Bounds from closed walks for the Hubbard model on a chain with four-rings, hexagons and six sites per cell at n = 1

Spin-½ electrons move on an infinite one-dimensional lattice with sites A, B, C, D, E and F in each cell. Each cell's bonds, with the far end's cell offset in brackets, are of four types:
  α: A–D, B–F, C–F, A–E(1), with t = 1
  β: A–F, with t = 1
  γ: B–D, C–E(1), with t = 1
  δ: C–E, D–B(1), with t = 2
Each site has three bonds.

  H = −Σ_bonds t T_ij + Σ_sites U d_i,

with T_ij = Σ_σ (c†_iσ c_jσ + h.c.), n_i = n_i↑ + n_i↓ and d_i = n_i↑ n_i↓. Here U = 4. There is n = 1 electron per site, and e is the ground-state energy per site. What do closed walks prove about e and ⟨d⟩?

Bounds are rounded outwards (lower ones down, upper ones up). Gaps come from the printed bounds, as does the percentage after “at least”, which is rounded down.

The Langer–Mattis bound. The lattice is bipartite, with A, B and C on one side and D, E and F on the other, so averaging over particle–hole conjugation makes every ⟨n_iσ⟩ = ½. Then b_iσ = (2n_i,−σ − 1)c_iσ has {b, b†} = 1 and ⟨{c, b†}⟩ = 0, so c and b obey Pauli's principle as two orbitals would. Since d = (c†b + b†c)/4 + n_σ/2, H is quadratic in them apart from U/4 per site, and a level ε of the hopping matrix gives the block [[ε, 0.5], [0.5, 0]] for each spin. Filling the negative levels gives
  e ≥ 1 − avg √(ε² + 1),
where avg is the mean over that matrix's spectrum. The Fermi sea in a staggered magnetic field ±Δ has ⟨d_i⟩ = ¼ − m_i², m_i being its staggered shift of ⟨n_i↑⟩. With |U|m² ≥ 2Δm − Δ²/|U|,
  e ≤ 1 + Δ²/4 − avg √(ε² + Δ²).

At wave number k the levels solve ε⁶ − (15 + 8 cos k)ε⁴ + (63 + 56 cos k + 8 cos 2k)ε² − 17 + 8 cos 2k = 0. Let w count the walks of j steps to each site, weighted by the product of their t. Then Σw², averaged over the start, is M_2j = avg ε^2j.
  From A (and likewise F), by j:
    1: 1 on D, F, E(1). Σw² = 3.
    2: 3 on A; 2 on B, C, B(1), C(1). Σw² = 25.
    3: 9 on D, E(1); 7 on F; 4 on D(−1), E, F(1); 2 on D(1), E(2). Σw² = 267.
    4: 25 on A; 24 on B, C, B(1), C(1); 8 on A(−1), A(1); 4 on B(−1), C(−1), B(2), C(2). Σw² = 3121.
    5: 97 on D, E(1); 73 on F; 60 on D(−1), E; 56 on F(1); 40 on D(1), E(2); 16 on F(−1); 8 on D(−2), E(−1), F(2); 4 on D(2), E(3). Σw² = 38163.
    6: 290 on B, C, B(1), C(1); 267 on A; 136 on A(−1), A(1); 92 on B(−1), C(−1), B(2), C(2); 16 on A(−2), A(2); 8 on B(−2), C(−2), B(3), C(3). Σw² = 479305.
  From B (and likewise C, D and E), by j:
    1: 2 on D(−1); 1 on D, F. Σw² = 6.
    2: 6 on B; 2 on A(−1), B(−1), A, B(1); 1 on C. Σw² = 53.
    3: 16 on D(−1); 12 on D; 9 on F; 4 on D(−2), F(−1), E; 3 on E(1); 2 on D(1), F(1). Σw² = 546.
    4: 53 on B; 28 on B(−1), B(1); 24 on A(−1), A; 20 on C; 8 on C(−1), C(1); 4 on A(−2), B(−2), A(1), B(2). Σw² = 6121.
    5: 158 on D(−1); 133 on D; 97 on F; 72 on E; 64 on D(−2); 60 on F(−1), E(1); 40 on D(1), F(1); 20 on E(−1); 12 on E(2); 8 on D(−3), F(−2); 4 on D(2), F(2). Σw² = 72446.
    6: 546 on B; 346 on B(−1), B(1); 301 on C; 290 on A(−1), A; 172 on C(−1), C(1); 92 on A(−2), A(1); 88 on B(−2), B(2); 28 on C(−2), C(2); 8 on A(−3), B(−3), A(2), B(3). Σw² = 889757.
So M_2 = (2 × 3 + 4 × 6)/6 = 5, M_4 = (2 × 25 + 4 × 53)/6 = 131/3, M_6 = (2 × 267 + 4 × 546)/6 = 453, M_8 = (2 × 3121 + 4 × 6121)/6 = 5121, M_10 = 183055/3 and M_12 = 2258819/3.

In x = ε², the square root has negative even derivatives and positive odd ones. So Gauss's quadrature overestimates its mean, and Radau's, with an extra node at x = 0, underestimates it.
  One Gauss node, at M_2: e ≥ 1 − √(5 + 1) ≥ −1.4495.
  One Radau node, at M_4/M_2 = 131/15 with weight M_2²/M_4 = 75/131, and Δ = 1.3: 1 + 0.4225 − (56/131) × 1.3 − (75/131)√(131/15 + 1.69) gives e ≤ −0.9816.
More nodes are zeros of the orthogonal polynomials P_(j+1) = εP_j − a_j P_(j−1), with a_j = 5, 56/15, 403/105, 800/217, 3171/806, 58001/19630. An equation with ≈ has rounded coefficients, and the nodes solve the exact one. Each sum is of weight × square root, and its bound is certified from unrounded values.
  Gauss, to M_6: 21x² − 264x + 403 = 0 at 1.77797 and 10.79346; 0.64261 × 1.66672 + 0.35739 × 3.43416 ≈ 2.29839, so e ≥ −1.2984.
  Radau, to M_8, Δ = 1.17: 31x² − 504x + 1593 = 0 at 4.29575 and 11.96232; 0.26784 × 1.17000 + 0.49022 × 2.38005 + 0.24194 × 3.65119 ≈ 2.36349, so e ≤ −1.0212.
  Gauss, to M_10: 26x³ − 525x² + 2622x − 1963 = 0 at 0.90546, 6.54294 and 12.74390; 0.45873 × 1.38038 + 0.37305 × 2.74644 + 0.16822 × 3.70728 ≈ 2.28142, so e ≥ −1.2815.
  Radau, to M_12, Δ = 1.12: x³ − 23.147x² + 148.88x − 227.33 ≈ 0 at 2.21915, 7.80838 and 13.11949; 0.17889 × 1.12000 + 0.37988 × 1.86375 + 0.30724 × 3.01045 + 0.13399 × 3.79129 ≈ 2.34128, so e ≤ −1.0276.
Walks of 16 steps give −1.2786 ≤ e ≤ −1.0287, and of 24 steps give −1.2779 ≤ e ≤ −1.0290, and of 32 steps give −1.2778 ≤ e ≤ −1.0290, in <0.1 s. By Radau's rule the lower formula is at most −1.2777.

Anderson's bound instead spreads one cell of H − μN over equivalent terms of an operator h on the sites A0 B0 C0 E0 F0 E1, numbered from 1, and takes its lowest level over all particle numbers. Sites are named by position, so B1 is site B of cell 1. The best weights, at μ = 2, round to
  h = −0.47 T_16 − 0.31 T_25 − 3.22 T_35 − T_15 − 2 T_36 − 4 T_34 + 1.91 d_1 + 6.09 d_5 − 0.24 d_2 + 13.27 d_3 + 2.44 d_4 + 0.53 d_6 − 0.95 n_1 − 3.05 n_5 + 0.12 n_2 − 6.63 n_3 − 1.22 n_4 − 0.27 n_6.
With 0, 1, 2, … electrons the lowest levels are about 0.00, −10.27, −16.67, −18.64, −19.90, −20.191, −20.193, −20.191, −19.91, −18.64, −16.67, −10.27, 0.00. The proved minimum gives e ≥ [−20.1932 + 2 × 6]/6 ≥ −1.3656. A separate certificate, not shown, has less rounded coefficients, and its own minimum over all particle numbers gives −1.3655.
Below, U varies, and the best bounds' gap is relative to |upper bound|.
U | Langer–Mattis | cluster | upper bound | gap
1 | −1.7421 | −1.9289 | −1.7082 | 2.0%
2 | −1.5592 | −1.7183 | −1.4610 | 6.7%
4 | −1.2778 | −1.3655 | −1.0290 | 24%
8 | −0.9154 | −0.8934 | −0.5911 | 51%
16 | −0.5593 | −0.4798 | −0.3080 | 56%
The cluster is better at U = 8 and 16. At large U the two formulas tend to −10/|U| and −5/|U|.

At U = 4, a matrix-product state of bond dimension 100 improves the upper bound to −1.1803, so at least 60% of the gap between the two 32-step bounds lies on the upper side. Thus −1.2778 ≤ e ≤ −1.1803. The lower bound comes from walks of 32 steps, by a separate certificate that is not shown. Since e is concave in U with slope ⟨d⟩, the chord to U = 8 gives ⟨d⟩ ≥ (−0.8934 + 1.1803)/4 ≥ 0.071, and that to U = 1 gives ⟨d⟩ ≤ (−1.1803 + 1.7421)/3 ≤ 0.188. Uncertified, the lower formula's slope is 0.119, and the best trial state has 0.143.